The best order of 9 unequal ions in a linear harmonic trap

9 classical particles move on the x axis: 6 of kind A (charge q = 1, trap energy 0.5x²) and 3 of kind B (charge q = 3, trap energy 1.5x²). A pair at distance r adds qq′/r. Find the order in the ground state, and enclose its energy E₀.

Bounds, including the cost of other orders, are rounded outwards (lower ones down, upper ones up), and the closest rival's energy down and its slack up. Percentages come from the printed bounds.

Clusters first. Write each trap energy as kx²/2. The k total 15, so Lagrange's identity bounds the trap energy below by Σ_pairs kk′r²/30, and each pair can be minimized alone.
pair | number | energy | best r | minimum
AA | 15 | (1/30)r² + 1/r | 2.466 | 0.6082
AB | 18 | (1/10)r² + 3/r | 2.466 | 1.8247
BB | 3 | (3/10)r² + 9/r | 2.466 | 5.4740
So E₀ ≥ 58.38. The sum of a triple's three such pair energies has the minimum (certified as below) AAA 2.036 (×20), ABA 4.564 (×45), ABB 9.882 (×18), BBB 18.322 (×1). Each pair lies in 7 triples, and dividing the total by 7 gives E₀ ≥ 63.18. The 126 clusters of 4, divided by 21, give 67.33. The 126 clusters of 5, divided by 35, give 70.78.

In a fixed order each pair energy is convex in x′ − x, so it lies above its tangent at trial positions, a constant force qq′/r². The particles then decouple. With G the net force on one from the others, minimizing kx²/2 − Gx gives E ≥ E_trial − Σ (kx − G)²/(2k) for that whole order. Take AAABBBAAA at −3.41, −2.67, −2.03, −1.15, 0, 1.15, 2.03, 2.67, 3.41. For each later particle, a row gives the distance, the pair energy and the force on that particle.
A₁ | 0.74, 1.3514, 1.826 | 1.38, 0.7246, 0.525 | 2.26, 1.3274, 0.587 | 3.41, 0.8798, 0.258 | 4.56, 0.6579, 0.144 | 5.44, 0.1838, 0.034 | 6.08, 0.1645, 0.027 | 6.82, 0.1466, 0.021
A₂ | 0.64, 1.5625, 2.441 | 1.52, 1.9737, 1.298 | 2.67, 1.1236, 0.421 | 3.82, 0.7853, 0.206 | 4.7, 0.2128, 0.045 | 5.34, 0.1873, 0.035 | 6.08, 0.1645, 0.027
A₃ | 0.88, 3.4091, 3.874 | 2.03, 1.4778, 0.728 | 3.18, 0.9434, 0.297 | 4.06, 0.2463, 0.061 | 4.7, 0.2128, 0.045 | 5.44, 0.1838, 0.034
B₄ | 1.15, 7.8261, 6.805 | 2.3, 3.913, 1.701 | 3.18, 0.9434, 0.297 | 3.82, 0.7853, 0.206 | 4.56, 0.6579, 0.144
B₅ | 1.15, 7.8261, 6.805 | 2.03, 1.4778, 0.728 | 2.67, 1.1236, 0.421 | 3.41, 0.8798, 0.258
B₆ | 0.88, 3.4091, 3.874 | 1.52, 1.9737, 1.298 | 2.26, 1.3274, 0.587
A₇ | 0.64, 1.5625, 2.441 | 1.38, 0.7246, 0.525
A₈ | 0.74, 1.3514, 1.826
particle | G | kx | slack
A₁ | −3.422 | −3.41 | 7.2×10⁻⁵
A₂ | −2.647 | −2.67 | 0.00026
A₃ | −2.073 | −2.03 | 0.00092
B₄ | −3.394 | −3.45 | 0.00052
B₅ | 0 | 0 | 0
B₆ | 3.394 | 3.45 | 0.00052
A₇ | 2.073 | 2.03 | 0.00092
A₈ | 2.647 | 2.67 | 0.00026
A₉ | 3.422 | 3.41 | 7.2×10⁻⁵
The rows' pair energies sum to 5.436 + 6.0097 + 6.4732 + 14.1257 + 11.3073 + 6.7102 + 2.2871 + 1.3514, and the trap adds 26.8454. The minimum for AAABBBAAA is therefore in [80.5424, 80.5460].

trial for AAABBBAAA | lower | upper | gap/E₀
equal spacing 0.9 from −3.6, matched to the equilibrium | 60 | 83 | 29%
equilibrium rounded to 0.1 | 79.3 | 80.7 | 1.7%
equilibrium rounded to 0.01 | 80.5424 | 80.5460 | 0.0045%
equilibrium rounded to 0.001 | 80.54566 | 80.54583 | 0.00021%
Measured from the final upper bound, the cluster bounds leave 28%, 22%, 16% and 12%.

The closest rival, AAAABBBAA, taken at −3.46, −2.73, −2.12, −1.54, −0.71, 0.42, 1.6, 2.57, 3.34, has the unbalanced forces −0.007, −0.047, 0.122, −0.051, −0.071, 0.071, −0.031, 0.027, −0.003, so it can't go below its energy less its slack, 80.722 − 0.013 = 80.709. Certifying all 44 orders (up to reflection) at their equilibria, in interval arithmetic, took 0.08 s. The table has the lowest 14 and the highest two.
rank | order | spacings | E, at least
1 | AAABBBAAA | 0.74, 0.64, 0.88, 1.15, 1.15, 0.88, 0.64, 0.74 | 80.54581
2 | AAAABBBAA | 0.73, 0.62, 0.57, 0.83, 1.13, 1.18, 0.97, 0.77 | 80.722
3 | AAABBABAA | 0.74, 0.64, 0.88, 1.14, 0.82, 0.84, 0.96, 0.76 | 80.727
4 | AAABABBAA | 0.74, 0.63, 0.87, 0.82, 0.81, 1.17, 0.97, 0.77 | 80.769
5 | AABABABAA | 0.76, 0.96, 0.84, 0.81, 0.81, 0.84, 0.96, 0.76 | 80.918
6 | AABAABBAA | 0.76, 0.95, 0.81, 0.53, 0.79, 1.16, 0.97, 0.77 | 81.066
7 | AAAABBABA | 0.73, 0.61, 0.57, 0.83, 1.12, 0.84, 0.88, 1.14 | 81.081
8 | AAABABABA | 0.74, 0.63, 0.87, 0.81, 0.80, 0.83, 0.87, 1.13 | 81.138
9 | AAABBAABA | 0.74, 0.64, 0.88, 1.13, 0.79, 0.55, 0.85, 1.13 | 81.199
10 | AAAABABBA | 0.73, 0.61, 0.57, 0.82, 0.80, 0.81, 1.22, 1.15 | 81.212
11 | AAAAABBBA | 0.72, 0.61, 0.55, 0.54, 0.80, 1.13, 1.23, 1.15 | 81.273
12 | AAABAABBA | 0.74, 0.63, 0.87, 0.79, 0.52, 0.79, 1.21, 1.14 | 81.376
13 | AABABAABA | 0.76, 0.96, 0.83, 0.81, 0.79, 0.54, 0.85, 1.13 | 81.397
14 | AABAABABA | 0.76, 0.95, 0.81, 0.53, 0.78, 0.83, 0.87, 1.13 | 81.441
43 | BAAAAABAB | 0.88, 0.53, 0.50, 0.49, 0.49, 0.76, 0.85, 0.93 | 83.73
44 | BAAAAAABB | 0.87, 0.53, 0.50, 0.48, 0.48, 0.49, 0.77, 1.27 | 84.14
The first equilibrium's energy is at most 80.54582. So 80.54581 ≤ E₀ ≤ 80.54582, and the ground state is AAABBBAAA. Any inequivalent order costs at least 0.17 more, about 0.21% of E₀.